Is there a gap in a qubit chain with the moves 0011 ↔ 1110 and 0111 ↔ 1010?

Each site of an infinite chain has the states |0⟩, |1⟩, and H = Σhᵢ, where hᵢ acts on 4 consecutive sites as P₁ + P₂ + P₃, with orthogonal projectors on
P₁: 3|0011⟩ − |1110⟩
P₂: 3|0111⟩ − |1010⟩
P₃: |0101⟩
Bound Δ, the infimum of the positive spectrum over all finite defects and domain walls between zero-energy states.

All bounds are rounded outwards (lower ones down, upper ones up). The percentage width comes from the printed bounds, as does the percentage after “at least”, which is rounded down.

Up to period 3, the repeating patterns on which no term acts are 0, 1, 001 and 011.

Upper bounds. H maps a finite defect in such patterns only to other shapes and positions of it, and any positive level among these is at least Δ (z is the Bloch phase per step, tried at ±1). A search of hundreds of defects for low levels gave these examples:
- …101101 0 111… only hops, in steps of 3. On it 10H = 20 − 3z − 3z⁻¹. At z = 1 this is 7/5.
- …000 1011 000… cannot move. On it H = 1.
- …111 0 011011… only hops, in steps of 3. On it 10H = 10 − 3z − 3z⁻¹. At z = 1 this is 2/5.
- …111 001 000… reaches more than 1000 shapes. Keeping 3, 10, 40, 200, 1000 of them, always adding the narrowest neighbour (widths up to 7, 11, 19, 32, 56), and minimizing ⟨H²⟩/⟨H⟩, which ignores zero modes, gives Δ ≤ 0.477, 0.102, 0.00565, 0.00553, 0.00553.

On 5 sites, h₁+h₂ splits the strings on which it acts into connected classes:
00011 01110 10100: [[9,−3,0], [−3,10,−3], [0,−3,1]]/10, eigenvalues 0, 7/10, 13/10
00101 (and 1 more with this spectrum): 1
00110 11100 (and 2 more with this spectrum): [[9,−3], [−3,1]]/10, eigenvalues 0, 1
00111 01010 11101: [[18,−3,−3], [−3,11,0], [−3,0,1]]/10, characteristic polynomial (x − 1)(100x² − 200x + 9), eigenvalues (10 − √91)/10, 1, (10 + √91)/10
01111 10101: [[9,−3], [−3,11]]/10, characteristic polynomial 10x² − 20x + 9, eigenvalues (10 − √10)/10, (10 + √10)/10

On 7 sites, h₁+h₂+h₃+h₄ has these lowest classes:
0000011 0001110 0010100 0110111 0111010 1010010: [[9,−3,0,0,0,0], [−3,19,−3,0,−3,0], [0,−3,11,0,0,0], [0,0,0,9,−3,0], [0,−3,0,−3,11,−3], [0,0,0,0,−3,1]]/10, characteristic polynomial (10x² − 20x + 9)(10000x⁴ − 40000x³ + 48200x² − 18200x + 81), eigenvalues 0.00450, (10 − √10)/10, 0.806, 1.04, …
0000110 0011100 0101000 1100011 1101110 1110100: [[9,−3,0,0,0,0], [−3,19,−3,0,0,−3], [0,−3,11,0,0,0], [0,0,0,9,−3,0], [0,0,0,−3,10,−3], [0,−3,0,0,−3,2]]/10, eigenvalues 0.0408, 0.696, 0.807, 1.04, …
0010111 0011010 1110010: [[19,−3,0], [−3,10,−3], [0,−3,1]]/10, characteristic polynomial (x − 1)(100x² − 200x + 1), eigenvalues (10 − 3√11)/10, 1, (10 + 3√11)/10
the 9 strings connected to 0011111: eigenvalues 0.0460, 0.568, 0.808, 0.983, …
1000111 1001010 1011101 1101001: [[18,−3,−3,0], [−3,11,0,0], [−3,0,10,−3], [0,0,−3,1]]/10, characteristic polynomial 1000x⁴ − 4000x³ + 5000x² − 2000x + 9, eigenvalues 0.00455, 0.905, 1.10, 2.00

Lower bounds. Let εₘ be the least nonzero level of m consecutive terms with open ends. Terms more than 3 apart commute, so their products are ≥ 0, and ‖h‖ ≤ 1. Squaring the block and adding its translates, as Knabe did, then gives Δ ≥ (mεₘ − 3²)/(m − 3), which no length below makes positive. More flexibly, a semidefinite program makes Σᵢⱼhᵢhⱼ/(m − |i − j|) − γΣhᵢ/m + Y⊗1 − 1⊗Y ≥ 0 on the block, where Y acts on the excited states of m − 1 terms, within each class of strings that they connect. Over all translates Y cancels and only distant products are missing, so H² ≥ γH and Δ ≥ γ.
m | largest matrix | εₘ ≥ | in the class of | unknowns in Y | γ | seconds
4 | 9 | 0.00450 | 0000011 | 69 | fails (≈ −0.14) | 0.06
5 | 19 | 0.000544 | 00010111 | 255 | fails (≈ −0.069) | 0.1
6 | 38 | 0.000544 | 000100011 | 947 | fails (≈ −0.010) | 0.5
7 | 74 | 0.000544 | 0001000110 | 4060 | 0.00372 | 13
8 | 173 | 0.000544 | 00010001100 | – | not run | 0.2

What mattered at m = 7. Each version of that inequality is limited by a worst block state (uncertified), whose products at distance 0, 1, … add up to about the best γ, in units of its energy. With Y = 0 it has <1, 4, 26, 22, 24, 24, <1% of its energy on successive terms (averaged over degenerate states), whereas Y forces equal shares.
version | % of its energy in the leading parts of h | products by distance | γ
Y = 0 | P₂: 48, P₃: 44, P₁: 8 | 1.000, 0.031, −1.218, −0.257, ≈0, ≈0, ≈0 | none
no products beyond distance 3 | P₂: 55, P₃: 38, P₁: 7 | 1.000, −0.062, −0.818, −0.162 | none
full | P₂: 54, P₃: 39, P₁: 7 | 1.0000, −0.0532, −0.8458, −0.1206, 0.0002, 0.0222, 0.0009 | 0.00372

So 0.00372 ≤ Δ ≤ 0.00553, a width of 33% of the upper bound. The level ε₈ ≤ 0.000545, with <1, 4, 32, 15, 33, 16, ≈0, ≈0% of its energy on successive terms (averaged over its degenerate states), lies at least 85% below Δ: the ends put it inside the bulk gap.